A one-dimensional cluster ABCD with contact forces

The real line holds one particle A of mass 1, one particle B of mass 2, one particle C of mass 4 and one particle D of mass 2. H = Σpᵢ²/2mᵢ + Σgᵢⱼδ(xᵢ − xⱼ) over six pairs (ħ = 1), where g(AB) = −2, g(AC) = −2, g(AD) = −1, g(BC) = −2, g(BD) = −1 and g(CD) = −1. Is ABCD stable, and where is the bottom E of its spectrum?

Decimal bounds, including those on the margin of stability, are rounded outwards (lower ones down, upper ones up). Percentages come from the printed bounds.

A pair of reduced mass μ has the cusp exp(−κ|x|), with κ = −μg: κ(AB) = 2 × 2/3 = 4/3, κ(AC) = 2 × 4/5 = 8/5, κ(AD) = 1 × 2/3 = 2/3, κ(BC) = 2 × 4/3 = 8/3, κ(BD) = 1 × 1 = 1 and κ(CD) = 1 × 4/3 = 4/3. So AB is bound at −½ × 4/3 × 2 = −4/3, AC is bound at −½ × 8/5 × 2 = −8/5, AD is bound at −½ × 2/3 × 1 = −1/3, BC is bound at −½ × 8/3 × 2 = −8/3, BD is bound at −½ × 1 × 1 = −1/2 and CD is bound at −½ × 4/3 × 1 = −2/3.

Hall–Post: the internal kinetic energy is the sum of the pairs' relative ones with weights (mᵢ + mⱼ)/9, and each weight divides that pair's energy. That gives E ≥ −(4/3)/(1/3) − (8/5)/(5/9) − (1/3)/(1/3) − (8/3)/(2/3) − (1/2)/(4/9) − (2/3)/(2/3) = −2801/200 = −14.0050.

Barta: E is at least the least Hψ/ψ of any positive ψ. The product ψ of the six cusps cancels every δ, and decays in each gap at the rate a = Σκ of the pairs spanning it. With vᵢ = −∂ᵢ ln ψ/mᵢ, the twelve orderings up to reflection have
ordering | a | v | Hψ/ψ = −Σ½mv² | probability
ABCD | 18/5, 89/15, 3 | −18/5, −7/6, 11/15, 3/2 | −67/6 | 0.1241
ABDC | 18/5, 89/15, 28/5 | −18/5, −7/6, 1/6, 7/5 | −1061/90 | 0.0665
ACBD | 18/5, 6, 3 | −18/5, −3/5, 3/2, 3/2 | −117/10 | 0.1228
ACDB | 18/5, 6, 5 | −18/5, −3/5, 1/2, 5/2 | −137/10 | 0.0737
ADBC | 18/5, 79/15, 28/5 | −18/5, −5/6, −1/6, 7/5 | −1001/90 | 0.0749
ADCB | 18/5, 79/15, 5 | −18/5, −5/6, 1/15, 5/2 | −403/30 | 0.0839
BACD | 5, 89/15, 3 | −5/2, −14/15, 11/15, 3/2 | −901/90 | 0.0894
BADC | 5, 89/15, 28/5 | −5/2, −14/15, 1/6, 7/5 | −319/30 | 0.0479
BCAD | 5, 79/15, 3 | −5/2, −1/15, 34/15, 3/2 | −997/90 | 0.1007
BDAC | 5, 6, 28/5 | −5/2, −1/2, 2/5, 7/5 | −21/2 | 0.0473
CABD | 28/5, 6, 3 | −7/5, −2/5, 3/2, 3/2 | −17/2 | 0.0789
CBAD | 28/5, 79/15, 3 | −7/5, 1/6, 34/15, 3/2 | −263/30 | 0.0899
The least value, in ACDB, proves E ≥ −137/10 = −13.7000. The probabilities go as 1/Πa, and averaging with their unrounded values gives E ≤ −11.0514.

The v need not be a gradient. Squaring ∂ᵢ + mᵢvᵢ proves E ≥ −max Σ½mv² whenever the separation speeds of two neighbours, before and after their exchange, add up to at least −2g: 4 for AB, 4 for AC, 2 for AD, 4 for BC, 2 for BD and 2 for CD. The optimum rounds to this, with v reversed and negated in mirror images.
ordering | v | Σ½mv²
ABCD | −3.53, −1.21, 0.72, 1.55 | 11.13385
ABDC | −3.49, −1.16, 0.19, 1.36 | 11.17095
ACBD | −3.35, −0.68, 1.39, 1.64 | 11.15775
ACDB | −3.2, −0.58, 0.5, 2.25 | 11.1053
ADBC | −3.39, −0.95, −0.3, 1.48 | 11.11935
ADCB | −3.22, −0.84, 0.08, 2.3 | 11.1926
BACD | −2.64, −0.96, 0.75, 1.6 | 11.1154
BADC | −2.59, −0.92, 0.25, 1.4 | 11.1138
BCAD | −2.42, −0.18, 2.11, 1.73 | 11.14015
BDAC | −2.45, −0.68, 0.15, 1.53 | 11.15795
CABD | −1.63, −0.3, 1.58, 1.81 | 11.1313
CBAD | −1.59, 0.17, 2.29, 1.85 | 11.12965
In ABCD, for instance, AB has 2.32 + 1.68 = 4 with BACD, BC has 1.93 + 2.07 = 4 with ACBD and CD has 0.83 + 1.17 = 2 with ABDC. Hence E ≥ −11.1926.

For an upper bound, let the rate in a gap depend freely on the two groups that it separates: a = 3.4 for A–BCD, 4.9 for B–ACD, 5.8 for C–ABD, 3.3 for D–ABC, 6 for AB–CD, 6.1 for AC–BD and 5.4 for AD–BC.
ordering | probability | v | Σ½mv² | contacts Σga
ABCD | 0.1239 | −3.4, −1.3, 0.675, 1.65 | 11.10 | −6.8 − 12 − 3.3 = −22.1
ABDC | 0.0705 | −3.4, −1.3, 0.1, 1.45 | 11.69 | −6.8 − 6 − 5.8 = −18.6
ACBD | 0.1219 | −3.4, −0.675, 1.4, 1.65 | 11.37 | −6.8 − 12.2 − 3.3 = −22.3
ACDB | 0.0821 | −3.4, −0.675, 0.6, 2.45 | 13.05 | −6.8 − 6.1 − 4.9 = −17.8
ADBC | 0.0783 | −3.4, −1, −0.2, 1.45 | 11.03 | −3.4 − 5.4 − 11.6 = −20.4
ADCB | 0.0927 | −3.4, −1, 0.125, 2.45 | 12.81 | −3.4 − 5.4 − 9.8 = −18.6
BACD | 0.0860 | −2.45, −1.1, 0.675, 1.65 | 10.24 | −9.8 − 12 − 3.3 = −25.1
BADC | 0.0489 | −2.45, −1.1, 0.1, 1.45 | 10.82 | −9.8 − 6 − 5.8 = −21.6
BCAD | 0.0955 | −2.45, −0.125, 2.1, 1.65 | 10.96 | −9.8 − 10.8 − 3.3 = −23.9
BDAC | 0.0481 | −2.45, −0.6, 0.3, 1.45 | 10.61 | −4.9 − 6.1 − 11.6 = −22.6
CABD | 0.0714 | −1.45, −0.3, 1.4, 1.65 | 8.933 | −11.6 − 12.2 − 3.3 = −27.1
CBAD | 0.0807 | −1.45, 0.2, 2.1, 1.65 | 9.173 | −11.6 − 10.8 − 3.3 = −25.7
The unrounded entries give E ≤ −11.0903, and sums of 3, 8 and 24 such functions give −11.0988, −11.1065 and −11.1083 (0.71 s).

Against E ≤ −11.1083, relative gaps are 26% for Hall–Post, 23% for Barta and 0.29% for the unrounded v, whose bound is −11.1405 (20 ms). Uncertified, the optimum's multipliers (and the trial state) give probability 0.126 (0.125) to ABCD, 0.124 (0.123) to ACBD and 0.094 (0.096) to BCAD, the trial state's three likeliest orderings, while ⟨δ⟩ is 2.25 (2.22) for AB, 2.45 (2.44) for AC, 1.77 (1.74) for AD, 3.34 (3.35) for BC, 2.11 (2.09) for BD and 2.31 (2.34) for CD.

The same bound on the fragments gives thresholds of at least −7.4070 for D + ABC, at least −4.7410 for A + BCD, at least −3.3186 for B + ACD, −3 for AD + BC, at least −2.7815 for C + ABD, −21/10 for AC + BD and −2 for AB + CD. So ABCD is stable, by at least 3.7013, or about 33% of |E|.